Building a superpotential for the Hellmann pseudopotential in two dimensions, one function at a time

In the continuum in two dimensions, H = −½∇² + V(r) in atomic units, with V(r) = −1/r + 0.5e^(−0.1r)/r. Bound the lowest level E with m = 0 and with |m| = 1 by factorizing H. Errors are relative to the binding energy.

Bounds are rounded outwards (lower ones down, upper ones up). Errors come from the printed numbers, unless stated otherwise; those marked "under" are worst cases, rounded up.

For m = 0 and any φ(r), let A = d/dr − 1/(2r) + φ. On reduced radial functions H = ½A†A + L, where L = V + ½(φ′ + φ/r − φ²), so E ≥ inf L (Barta), as A†A ≥ 0. If the solution of Au = 0 has a finite norm and energy, it gives the upper bound ⟨L⟩. Maximizing inf L is a convex problem. Of 27 candidate terms, each step adds the one that does best and can be rounded and proved in interval arithmetic, with near ties going to the shorter formula. A few of the others, picked by rank, are compared with it, using unrounded and uncertified optima. The tables give each step's bounds, L at a few radii, and the time to round and prove the lower bound. Errors are measured from the middle of the node count's interval.

1. Alone, a constant leaves an error of 0.21%. Using 1/(5 + r) instead would make it 81 times as large, and using e^(−0.2r) instead would make it 88 times as large. With φ = 1.001, L = −0.4995/r − 0.5010005 + 0.5e^(−0.1r)/r ≥ −0.5488, tightest at r ≈ 0.45. Here u = √r exp(−1.001r).
2. Adding r/√(25 + r²) removes 98% of the error. That gain would be 97% as large with r/(25 + r²), 89% with 1/(5 + r) and under 1% with 1/√r. With φ = 1.00002 + 0.0115r/√(25 + r²), L = −0.49999/r − 0.5000200002 + 0.5e^(−0.1r)/r + 0.0115/√(25 + r²) − 0.01150023r/√(25 + r²) − 0.000066125r²/(25 + r²) − 0.00575r²/(25 + r²)^(3/2) ≥ −0.547643, tightest at r ≈ 0.31 and 1.5. Here u = √r exp(−1.00002r − 0.0115√(25 + r²)).
3. Adding r e^(−0.04r²) removes 40% of the error. That gain would be 121% as large with 1/r (which couldn't be rounded and proved), 39% with e^(−5r) and under 1% with 1/√r. With φ = 1.00003 + 0.016r/√(25 + r²) − 0.000902r e^(−0.04r²), φ′ = 0.4/(25 + r²)^(3/2) + 0.00003608(2r² − 25)e^(−0.04r²) and L ≥ −0.547635, tightest at r ≈ 0.37 and 2.0.

A validated node count gives −0.547622761 < E < −0.547622760.
step | lower | error | upper | error | L(0.05) | L(0.34) | L(0.84) | L(1.7) | L(4) | time
1 | −0.5488 | 0.21% | −0.5476208 | 0.00036% | −0.5409 | −0.5487 | −0.5484 | −0.5467 | −0.5421 | 7 ms
2 | −0.547643 | 0.0037% | −0.547622748 | 2.3×10⁻⁶% | −0.547510 | −0.547641 | −0.547636 | −0.547639 | −0.546992 | 40 ms
3 | −0.547635 | 0.0022% | −0.5476227597 | under 3×10⁻⁷% | −0.547422 | −0.547634 | −0.547626 | −0.547632 | −0.547522 | 60 ms

Refitting without one term multiplies the final unrounded error by ∞ (a constant), 4.8 (r/√(25 + r²)) and 1.6 (r e^(−0.04r²)). At step 3 the dual optimum (uncertified), the lowest-energy distribution that these terms can't rule out, puts probabilities 0.604 and 0.396 at r ≈ 0.335 and 2.01. Its ⟨r⟩ ≈ 0.998 and ⟨V⟩ ≈ −1.05 compare with the true 0.997 and −1.05.

For |m| = 1, L = V + ½(φ′ + 3φ/r − φ²).

1. Alone, a constant leaves an error of 2.3%. Using 1/(20 + r) instead would make it 4.5 times as large, and using e^(−0.05r) instead would make it 5.3 times as large. With φ = 0.36, L = −0.46/r − 0.0648 + 0.5e^(−0.1r)/r ≥ −0.0962, tightest at r ≈ 4.7. Here u = r^(3/2) exp(−0.36r).
2. Adding r/(400 + r²) removes 97% of the error. That gain would be 99% as large with r e^(−0.0025r²). With φ = 0.3352 + 1.875r/(400 + r²), L = −0.4972/r − 0.05617952 + 0.5e^(−0.1r)/r + 3.75/(400 + r²) − 0.6285r/(400 + r²) − 3.6328125r²/(400 + r²)² ≥ −0.094082, tightest at r ≈ 2.8 and 8.2. Here u = r^(3/2) (400 + r²)^(−0.9375) exp(−0.3352r).
3. Adding 1/(20 + r) removes 76% of the error. That gain would be 49% as large with e^(−0.1r). With φ = 0.423 + 0.5r/(400 + r²) − 1.7926/(20 + r), L = −0.3655/r − 0.0894645 + 0.5e^(−0.1r)/r − 2.6889/(r(20 + r)) + 0.7582698/(20 + r) + 1/(400 + r²) − 0.2115r/(400 + r²) − 0.71040738/(20 + r)² + 0.8963r/((20 + r)(400 + r²)) − 0.625r²/(400 + r²)² ≥ −0.094032, tightest at r ≈ 1.7 and 6.4.

A validated node count gives −0.0940161643 < E < −0.0940161642.
step | lower | error | upper | error | L(1) | L(2.9) | L(5.1) | L(8.2) | L(10) | time
1 | −0.0962 | 2.3% | −0.093966 | 0.053% | −0.0724 | −0.0944 | −0.0961 | −0.0940 | −0.0924 | 4 ms
2 | −0.094082 | 0.070% | −0.09401580 | 0.00039% | −0.093199 | −0.094081 | −0.094040 | −0.094081 | −0.094029 | 20 ms
3 | −0.094032 | 0.017% | −0.094016112 | 0.000056% | −0.094023 | −0.094027 | −0.094029 | −0.094021 | −0.093980 | 60 ms

At step 3 the dual optimum (uncertified), the lowest-energy distribution that these terms can't rule out, puts probabilities 0.19 and 0.81 at r ≈ 1.74 and 6.28. Its ⟨r⟩ ≈ 5.42 and ⟨V⟩ ≈ −0.158 compare with the true 5.51 and −0.158.

These factorizations alone put the excitation energy between 0.453590 and 0.453619.